8 repelling beads joined by 11 springs

Classical beads a to h move in three dimensions. Each of the springs ab, ac, bc, bg, cd, de, dg, ef, eh, fg, fh has the energy r²/2, and each of the 28 pairs of beads adds −ln r, r being their distance. Springs can cross. Enclose the lowest energy E₀.

Bounds are rounded outwards (lower ones down, upper ones up), the best c down, and energies in other dimensions up. Gaps come from the printed bounds.

For any w > 0, −ln r ≥ m(w) − wr²/2 with m = (1 + ln w)/2, and equality at w = 1/r². Giving each pair a weight w leaves Σ m(w) plus a quadratic form in the positions, with the matrix Ω = L − L(w), where L is the springs' graph Laplacian and L(w) that of the weights. So Ω ⪰ 0 proves E₀ ≥ Σ m(w).

Equal weights. The degrees are 2, 3, 3, 3, 3, 3, 3, 2, and det(λ − L) = λ(λ − 2)(λ − 4)²(λ² − 4λ + 2)(λ² − 8λ + 14). Its lowest nonzero root, 0.5858, must cover the eigenvalue 8w of L(w), so w = 0.07322 (rounded down) and E₀ ≥ −22.61.

Paths. There are 11, 10, 6, 1 pairs at graph distances D = 1, 2, 3, 4. Try w = c/D². By Cauchy–Schwarz a pair's r² is at most D times the sum of r² along a shortest path, so it loads each spring there by c/D, shared equally among such paths. The loads, divided by c, are
bg cd de fg: 1 + 3/2 + 3/3 + (1/2)/4 = 3.625
dg: 1 + 2/2 + (2/3)/3 = 2.2222
ab ac eh fh: 1 + 1/2 + 1/3 + (1/2)/4 = 1.9583
bc ef: 1 + 1/2 + (2/3)/3 = 1.7222
Loads up to 1 keep Ω ⪰ 0, so c ≈ 0.2759. The unrounded c gives m ≈ −0.1439, −0.8371, −1.2425, −1.5302 and E₀ ≥ −18.94. Testing Ω directly allows c = 0.3424, for −15.92.

Free weights. E is convex in the Gram matrix of the beads, so its minimum in 7 dimensions is easy to find, and its unrounded distances give the best w, here rounded down.
pairs | D | r | w | m
ab ac eh fh | 1 | 1.345 | 0.552 | 0.2029
bc ef | 1 | 1.055 | 0.898 | 0.4462
bg cd de fg | 1 | 2.065 | 0.234 | −0.2262
dg | 1 | 1.216 | 0.676 | 0.3042
ad ag dh gh | 2 | 3.356 | 0.0887 | −0.7112
bd cg df eg | 2 | 2.355 | 0.18 | −0.3574
bf ce | 2 | 4.127 | 0.0587 | −0.9177
ae af bh ch | 3 | 5.390 | 0.0344 | −1.1848
be cf | 3 | 4.260 | 0.0551 | −0.9493
ah | 4 | 6.602 | 0.0229 | −1.3883
Ω has the diagonal 0.627, 0.988, 0.988, 1.319, 0.988, 0.988, 1.319, 0.627, and exact elimination finds only the positive pivots 0.627, 0.668, 0.401, 0.466, 0.115, 0.05, 0.002. So E₀ ≥ −13.033. Weights of 14 digits (<0.01 s) give −13.018500, and with the best of 150 descents in 3D,
−13.018500 ≤ E₀ ≤ −13.018499.

Relative to the spring energy, which the virial theorem fixes at 14, the gap is 69% with equal weights, 42% with paths, 21% with the best c and under 0.0001% with free weights. The relaxed optimum spans 2 dimensions (numerically), with Σx² = 38.8, 1.85 along its principal axes. In a ground state the form ½ Σ Ω_ij x_i·x_j of the 14-digit weights can't exceed their gap, 1×10⁻⁶. Past its lowest 3, the eigenvalues of that Ω exceed 0.60, so the squared distances from a plane sum to at most 4×10⁻⁶. In 1D the best found is −11.697.